Concavity in a coupling for hard-core bosons on an open chain of five sites

The bonds ⟨ij⟩ are 1–2, 2–3, 3–4, 4–5. N bosons, at most one to a site, have H = Σ [V nᵢnⱼ − t(bᵢ†bⱼ + bⱼ†bᵢ)]. Bound the lowest eigenvalue E(V) over the whole range given, and at its midpoint the ground-state mean O of dH/dV, which is Σ nᵢnⱼ.
  (a) N = 3; t = 1; −3 ≤ V ≤ −1
  (b) N = 3; t = 2 on 1–2, 4–5 and 1 elsewhere; 0 ≤ V ≤ 2
  (c) N = 3; t = 1 on 1–2, 4–5 and 3 elsewhere; 5 ≤ V ≤ 11
  (d) N = 3; t = 2; 0 ≤ V ≤ 6

Bounds are rounded outwards (lower ones down, upper ones up). Percentages come from the rounded numbers as printed.

(a) No off-diagonal element is positive, so by Perron–Frobenius some ground state is nonnegative and has every symmetry. Up to the site permutation (1 5)(2 4), the amplitudes (with their weights) are ψ₁ on 11100 (2), ψ₂ on 11010 (2), ψ₃ on 11001 (2), ψ₄ on 10110 (2), ψ₅ on 10101 (1), ψ₆ on 01110 (1). The weight w counts the configurations that share an amplitude. H is symmetric for the squared norm Σ wψ², and ⟨H⟩ = Σ wψ(Hψ)/Σ wψ². On the amplitudes, H acts as
  (Hψ)₁ = 2Vψ₁ − ψ₂
  (Hψ)₂ = −ψ₁ + Vψ₂ − ψ₃ − ψ₄
  (Hψ)₃ = −ψ₂ + Vψ₃ − ψ₅
  (Hψ)₄ = −ψ₂ + Vψ₄ − ψ₅ − ψ₆
  (Hψ)₅ = −2ψ₃ − 2ψ₄
  (Hψ)₆ = −2ψ₄ + 2Vψ₆

For any positive ψ, the lowest level is a weighted average of the entry-by-entry ratios Hψ/ψ, as the overlap of ψ with that nonnegative ground state shows. So the least ratio is a lower bound (Barta). Barta's bound at the two ends:
  at V = −3, ψ = (14, 10, 5, 18, 7, 50) gives Hψ = (−94, −67, −32, −121, −46, −336) and E ≥ −121/18 ≥ −6.73
  at V = −1, ψ = (11, 19, 15, 26, 22, 30) gives Hψ = (−41, −71, −56, −97, −82, −112) and E ≥ −71/19 ≥ −3.74
A minimum of linear functions is concave, so in between E lies above the chord through these bounds: E ≥ −2.245 + 1.495V.

The trial state (5, 5, 3, 8, 4, 15) gives
  E ≤ [−50 − 160 − 54 − 384 − 88 − 240 + (100 + 50 + 18 + 128 + 450)V]/(50 + 50 + 18 + 128 + 16 + 225) = (−976 + 746V)/487,
so −5.235 ≤ E(−2) ≤ −5.06. The midpoint's ground state is a trial state at both ends, so E(midpoint ± s) ≤ E(midpoint) ± sO. Thus (−3.74 + 5.06) ≤ O ≤ (−5.06 + 6.73), or 1.320 ≤ O ≤ 1.670. Numerically (uncertified) E(−2) ≈ −5.070 and O ≈ 1.512, so the range is 23% of |O|.

(b) Now
  (Hψ)₁ = 2Vψ₁ − ψ₂
  (Hψ)₂ = −ψ₁ + Vψ₂ − 2ψ₃ − ψ₄
  (Hψ)₃ = −2ψ₂ + Vψ₃ − ψ₅
  (Hψ)₄ = −ψ₂ + Vψ₄ − 2ψ₅ − 2ψ₆
  (Hψ)₅ = −2ψ₃ − 4ψ₄
  (Hψ)₆ = −4ψ₄ + 2Vψ₆

Barta's bound at the two ends:
  at V = 0, ψ = (5, 22, 22, 49, 54, 44) gives Hψ = (−22, −98, −98, −218, −240, −196) and E ≥ −49/11 ≥ −4.46
  at V = 2, ψ = (1, 5, 6, 12, 20, 7) gives Hψ = (−1, −15, −18, −35, −60, −20) and E ≥ −3
The chord gives E ≥ −4.46 + 0.73V.

The trial state (1, 5, 5, 11, 15, 8) gives
  E ≤ [−10 − 220 − 250 − 1122 − 810 − 352 + (4 + 50 + 50 + 242 + 128)V]/(2 + 50 + 50 + 242 + 225 + 64) = (−2764 + 474V)/633,
so −3.730 ≤ E(1) ≤ −3.61. The ends then give (−3 + 3.61) ≤ O ≤ (−3.61 + 4.46), or 0.610 ≤ O ≤ 0.850. Numerically E(1) ≈ −3.621 and O ≈ 0.740, so the range is 32% of |O|.

(c) Now
  (Hψ)₁ = 2Vψ₁ − 3ψ₂
  (Hψ)₂ = −3ψ₁ + Vψ₂ − ψ₃ − 3ψ₄
  (Hψ)₃ = −ψ₂ + Vψ₃ − 3ψ₅
  (Hψ)₄ = −3ψ₂ + Vψ₄ − ψ₅ − ψ₆
  (Hψ)₅ = −6ψ₃ − 2ψ₄
  (Hψ)₆ = −2ψ₄ + 2Vψ₆

Barta's bound at the two ends:
  at V = 5, ψ = (2, 8, 23, 11, 57, 2) gives Hψ = (−4, −22, −64, −28, −160, −2) and E ≥ −160/57 ≥ −2.81
  at V = 11, ψ = (1, 3, 14, 6, 58, 1) gives Hψ = (13, −2, −23, −2, −96, 10) and E ≥ −48/29 ≥ −1.66
The chord gives E ≥ −3.765 + 0.191V, with its left end kept and its slope rounded down.

The trial state (0, 1, 4, 2, 14, 0) gives
  E ≤ [−20 − 344 − 68 − 392 + (2 + 32 + 8)V]/(2 + 32 + 8 + 196) = (−824 + 42V)/238,
so −2.237 ≤ E(8) ≤ −2.05. The ends then give (−1.66 + 2.05)/3 ≤ O ≤ (−2.05 + 2.81)/3, or 0.130 ≤ O ≤ 0.254. Numerically E(8) ≈ −2.072 and O ≈ 0.184, so the range is 67% of |O|.

(d) Now
  (Hψ)₁ = 2Vψ₁ − 2ψ₂
  (Hψ)₂ = −2ψ₁ + Vψ₂ − 2ψ₃ − 2ψ₄
  (Hψ)₃ = −2ψ₂ + Vψ₃ − 2ψ₅
  (Hψ)₄ = −2ψ₂ + Vψ₄ − 2ψ₅ − 2ψ₆
  (Hψ)₅ = −4ψ₃ − 4ψ₄
  (Hψ)₆ = −4ψ₄ + 2Vψ₆

Barta's bound at the two ends:
  at V = 0, ψ = (11, 30, 30, 41, 52, 30) gives Hψ = (−60, −164, −164, −224, −284, −164) and E ≥ −82/15 ≥ −5.47
  at V = 6, ψ = (1, 7, 13, 14, 47, 4) gives Hψ = (−2, −14, −30, −32, −108, −8) and E ≥ −30/13 ≥ −2.31
The chord gives E ≥ −5.47 + 0.526V, with its left end kept and its slope rounded down.

The trial state (1, 4, 6, 7, 15, 3) gives
  E ≤ [−16 − 224 − 456 − 616 − 780 − 84 + (4 + 32 + 72 + 98 + 18)V]/(2 + 32 + 72 + 98 + 225 + 9) = (−2176 + 224V)/438,
so −3.892 ≤ E(3) ≤ −3.43. The ends then give (−2.31 + 3.43)/3 ≤ O ≤ (−3.43 + 5.47)/3, or 0.373 ≤ O ≤ 0.680. Numerically E(3) ≈ −3.438 and O ≈ 0.511, so the range is 60% of |O|.